Thermal magnetization of the spin-½ transverse-field Ising model on the NbO net with two types of bond at T = 5

The infinite NbO net has sites A, B and C in each cell (x,y,z). With a bare letter meaning cell 0, the bonds of type 1 are the translates of A–B, A–B(−1,−1,0), A–C, A–C(−1,0,−1) and B–C(0,1,0); those of type 2 are the translates of B–C(0,0,−1). Each site has Pauli matrices X, Y, Z, and H is the sum of XᵢXⱼ over bonds of type 1, −(1/2) XᵢXⱼ over bonds of type 2 and −2 Zᵢ over sites. Bound ⟨Z₁⟩, where spin 1 is on A, in any equilibrium state at temperature T = 5 that has all of H's symmetries.

Bounds are rounded outwards (lower ones down, upper ones up), unless marked "about". Gaps come from the printed numbers.

In equilibrium no local operator a can lower the free energy, which gives the energy–entropy balance ⟨a†[H,a]⟩/T ≥ ⟨a†a⟩ ln(⟨a†a⟩/⟨aa†⟩). The right side is convex, and so at least its tangent (1 + t)⟨a†a⟩ − c⟨aa†⟩ whenever c ≥ eᵗ.

Number the nearby sites 2 = B, 3 = B(−1,−1,0), 4 = C, 5 = C(−1,0,−1), 6 = A(1,1,0), 7 = C(0,1,0), 8 = C(0,0,−1). Then [H, X₁] = −4iY₁ and [H, Z₁] = −2iY₁X₂ − 2iY₁X₃ − 2iY₁X₄ − 2iY₁X₅, and so on. Symmetry, with complex conjugation, reduces the averages needed below to m₁ = ⟨Z₁⟩, m₂ = ⟨X₁X₂⟩, m₃ = ⟨Z₂⟩, m₄ = ⟨Y₁Y₂⟩, m₅ = ⟨Z₁X₂X₃⟩, m₆ = ⟨Z₁X₂X₄⟩, m₇ = ⟨X₂X₃⟩ and m₈ = ⟨X₂X₄⟩. Each inequality is scaled to whole numbers.

For a lower bound:
a = X₁ + iY₁ has ⟨a†a⟩ = 2 − 2m₁, ⟨aa†⟩ = 2 + 2m₁ and ⟨a†[H,a]⟩ = −8 + 8m₁ − 8m₂, and with t = −1/8, c = 23/26 gives −411 + 1331m₁ − 416m₂ ≥ 0.
a = X₁ + iY₁ − Z₁X₂ has ⟨a†a⟩ = 3 − 2m₁ − 2m₂, ⟨aa†⟩ = 3 + 2m₁ + 2m₂ and ⟨a†[H,a]⟩ = −4 + 6m₁ − 12m₂ + 4m₃ + 4m₄ − 2m₅ − 4m₆ + 4m₇ + 8m₈, and with t = 1/2, c = 5/3 gives −9 + 226m₁ + 118m₂ + 24m₃ + 24m₄ − 12m₅ − 24m₆ + 24m₇ + 48m₈ ≥ 0.
Stationarity, ⟨[H, Y₁X₂]⟩ = 0, gives m₁ + 2m₂ − 2m₄ + m₅ + 2m₆ = 0.
Added with weights 1, 3, 34, these make −438 + 2043m₁ + 6m₂ + 72m₃ + 4m₄ − 2m₅ − 4m₆ + 72m₇ + 144m₈ ≥ 0. As no m exceeds 1 in size, m₁ ≥ 134/2043, about 0.066.

For an upper bound:
a = X₁ − iY₁ has ⟨a†a⟩ = 2 + 2m₁, ⟨aa†⟩ = 2 − 2m₁ and ⟨a†[H,a]⟩ = 8 + 8m₁ − 8m₂, and with t = 1, c = 11/4 gives 31 − 79m₁ − 16m₂ ≥ 0.
a = X₁ − iY₁ + Z₁X₂ has ⟨a†a⟩ = 3 + 2m₁ − 2m₂, ⟨aa†⟩ = 3 − 2m₁ + 2m₂ and ⟨a†[H,a]⟩ = 12 + 10m₁ − 20m₂ + 4m₃ − 4m₄ + 2m₅ + 4m₆ + 4m₇ + 8m₈, and with t = 3/2, c = 9/2 gives 21 − 30m₁ + 25m₂ + 2m₃ − 2m₄ + m₅ + 2m₆ + 2m₇ + 4m₈ ≥ 0.
Stationarity, ⟨[H, Y₁X₂]⟩ = 0, gives −m₁ − 2m₂ + 2m₄ − m₅ − 2m₆ = 0.
Added with weights 3, 2, 2, these make 135 − 299m₁ − 2m₂ + 4m₃ + 4m₇ + 8m₈ ≥ 0. As no m exceeds 1 in size, m₁ ≤ 153/299, about 0.512.

Imposing this for every a on k connected sites, at 12 equally spaced t up to ±1.375, with stationarity and positive density matrices on k + 1 sites, is a semidefinite program. Gaps are relative to the last interval's midpoint, 0.351.
k | shapes of k sites | unknown averages | m₁ ≥ | m₁ ≤ | gap | time
1 | 2 | 11 | 0.171 | 0.527 | 101% | 0.1 s
2 | 3 | 65 | 0.252 | 0.434 | 52% | 0.5 s
3 | 6 | 551 | 0.287 | 0.414 | 36% | 13 s

At k = 3, the range is [−1.000, 1.000] without the balance inequalities, [0.286, 0.845] with only the negative t, [0.231, 0.414] with only the positive t, and [0.285, 0.415] with four t up to ±1.125. Leaving out stationarity gives [0.272, 0.423]. At other temperatures, with the t spaced to suit, it is [0.094, 0.104] at T = 20, [0.176, 0.210] at T = 10, [0.390, 0.693] at T = 5/2 and [0.480, 0.915] at T = 5/4.